Electrons at fillings 2/9, 2/7 and 3/7 of graphene's N = 1 Landau level, with bare Coulomb repulsion

Spin-polarized electrons on the infinite plane are confined to graphene's N = 1 Landau level, with ν particles per flux quantum. Lengths are in magnetic lengths ℓ, and energies in e²/ℓ. The pair potential is v(r) = 1/r, with transform v̂(k) = 2π/k. The level's form factor is F = 1 − (1/4)x, with x = k². We bound ε, the least interaction energy per particle less the uniform mean field, in this projected model.

Bounds are rounded outwards: lower ones and their terms down, and upper ones (the trial states' energies) up. Gaps and percentages come from the printed numbers.

The guiding centres Rⱼ have a structure factor s = ⟨|Σⱼ exp(ik·Rⱼ)|²⟩/N ≥ 0, averaged over angles and without the mean density's peak. Write x = k² and [f] = ∫s f exp(−x/2) dx. A particle has on average aₘ = 2ν − 2(−1)ᵐ + [Lₘ] ≥ 0 partners of relative angular momentum m, with Laguerre's Lₘ(x). The statistics make aₘ = 0 for even m. With U = (1 − (1/4)x)²/(2√x), ε = ε₀ + [U]/2, where ε₀ = −½∫U exp(−x/2) dx = −0.43083, rounded down. Since s ≥ 0, any W ≤ U has [W] ≤ [U]. A certificate is a W whose moment the constraints bound from below. Interval arithmetic proves each inequality for all x > 0.

Those are the pair constraints. For three-fermion operators O, ⟨O†O + OO†⟩ ≥ 0 gives matrix conditions on the same unknowns. T2 is for a pair with odd m and a hole with angular momentum j about it, up to some m + j. Its diagonal is aₘ/4 + [ψ] ≥ 1, where ψ = 2(i!/(i + l)!) xˡ Lᵢ⁽ˡ⁾(x)² exp(−x/2), i = min(m, j) and l = |m − j|. T1 is for three particles, up to some total angular momentum, and starts with 3a₁ + a₃ ≥ 16 − 16/(3ν).

ν = 2/9.
W = 0.2767L₀ + 0.1288L₁ + 0.0559L₂ + 0.0122L₃ = 0.4736 − 0.2772x + 0.0925x²/2 − 0.0122x³/6 ≤ U

x | 0.5 | 1 | 1.9 | 4 | 7.7 | 10 | 15
U | 0.5414 | 0.2812 | 0.1000 | 0 | 0.1542 | 0.3558 | 0.9763
W | 0.3463 | 0.2406 | 0.0999 | −0.0253 | 0.1530 | 0.2933 | −0.1407

So [W] = 0.3832 − 0.9472ν + 0.1288a₁ + 0.0122a₃, and ε ≥ −0.43083 + 0.08635 = −0.34448.

ν = 2/7.
W = 0.2721L₀ + 0.124L₁ + 0.0568L₂ + 0.0136L₃ + 0.003L₄ + 0.0004L₅ = 0.4699 − 0.2924x + 0.1196x²/2 − 0.0296x³/6 + 0.005x⁴/24 − 0.0004x⁵/120 ≤ U

x | 0.5 | 1 | 2.2 | 4 | 7.8 | 10 | 15 | 20.1
U | 0.5414 | 0.2812 | 0.0683 | 0 | 0.1616 | 0.3558 | 0.9763 | 1.807
W | 0.3380 | 0.2326 | 0.0682 | −0.0087 | 0.1612 | 0.3426 | 0.9045 | 1.760

So [W] = 0.3878 − 0.9398ν + 0.124a₁ + 0.0136a₃ + 0.0004a₅, and ε ≥ −0.43083 + 0.05964 = −0.37119.

ν = 3/7.
W = 0.2227L₀ + 0.0962L₁ + 0.0428L₂ + 0.009L₃ = 0.3707 − 0.2088x + 0.0698x²/2 − 0.009x³/6 ≤ U

x | 0.5 | 1 | 2 | 2.9 | 4 | 6.4 | 10 | 15
U | 0.5414 | 0.2812 | 0.0884 | 0.0222 | 0 | 0.0712 | 0.3558 | 0.9763
W | 0.2748 | 0.1953 | 0.0807 | 0.0221 | −0.0021 | 0.0707 | 0.2727 | 0.0287

So [W] ≥ 0.03485 + 0.0692a₁ + 0.009(3a₁ + a₃ − 32/9), and ε ≥ −0.43083 + 0.01742 = −0.41341.

Upper bounds come from Hartree–Fock states. Uniform occupation gives νε₀, and each density wave adds its direct energy less its exchange.

State | ν = 2/9 | ν = 2/7 | ν = 3/7
uniform occupation | −0.0957 | −0.1230 | −0.1846
stripes | −0.2734 (period 4.8) | −0.2989 (period 4.5) | −0.3371 (period 4.1)
triangular Wigner crystal | −0.3158 | −0.3366 | −0.3569
triangular crystal of 2-particle bubbles | −0.2296 | −0.2753 | −0.3364
triangular crystal of 3-particle bubbles | – | −0.2148 | −0.3066

Optimized lower bounds follow, first from the pair constraints up to a given m, and last with one group of them left out.

Constraints | ν = 2/9 | ν = 2/7 | ν = 3/7 | Time
s ≥ 0 alone | −0.4309 | −0.4309 | −0.4309 | –
m ≤ 1 | −0.3999 | −0.4117 | −0.4285 | 0.06 s
m ≤ 3 | −0.3444 | −0.3726 | −0.4200 | 0.05 s
m ≤ 5 | −0.3378 | −0.3712 | −0.4163 | 0.08 s
m ≤ 7 | −0.3374 | −0.3705 | −0.4162 | 0.07 s
m ≤ 11 | −0.3371 | −0.3702 | −0.4154 | 0.09 s
m ≤ 15 | −0.3369 | −0.3700 | −0.4153 | 0.1 s
m ≤ 19 | −0.3368 | −0.3699 | −0.4153 | 0.2 s
pairs and T1 to 15 | −0.3368 | −0.3699 | −0.4113 | 0.2 s
pairs and T2 to 4 | −0.3368 | −0.3699 | −0.4149 | 0.1 s
pairs and T2 to 10 | −0.3360 | −0.3640 | −0.3982 | 0.4 s
pairs and T1 to 15 and T2 to 16 | −0.3336 | −0.3614 | −0.3966 | 1.6 s
m ≤ 19 without the statistics' zeros | −0.3370 | −0.3707 | −0.4183 | –
m ≤ 19 without aₘ ≥ 0 | −0.4240 | −0.4245 | −0.4258 | –

With gaps relative to the best trial state's gain over uniform occupation:
At ν = 2/9, −0.3336 ≤ ε ≤ −0.3158 (8.1%); T1 and T2 close 15% of the gap that pairs leave.
At ν = 2/7, −0.3614 ≤ ε ≤ −0.3366 (12%); T1 and T2 close 26% of the gap that pairs leave.
At ν = 3/7, −0.3966 ≤ ε ≤ −0.3569 (23%); T1 and T2 close 32% of the gap that pairs leave.

The first amplitudes at the relaxations' optima are uncertified, and 0 means under 0.0005.

m | 1 | 3 | 5 | 7
pseudopotential Vₘ | 0.492 | 0.293 | 0.225 | 0.189
ν = 2/9: aₘ with pair constraints | 0 | 0 | 0 | 3.39
with T1 and T2 | 0 | 0 | 1.16 | 0.89
in the best trial state | 0.03 | 0.31 | 1.03 | 1.64
ν = 2/7: aₘ with pair constraints | 0 | 0 | 2.73 | 3.58
with T1 and T2 | 0 | 0.55 | 2.55 | 1.19
in the best trial state | 0.13 | 0.90 | 1.81 | 1.74
ν = 3/7: aₘ with pair constraints | 0 | 2.89 | 3.65 | 0
with T1 and T2 | 0.25 | 3.03 | 1.87 | 0.93
in the best trial state | 0.74 | 2.22 | 2.08 | 1.27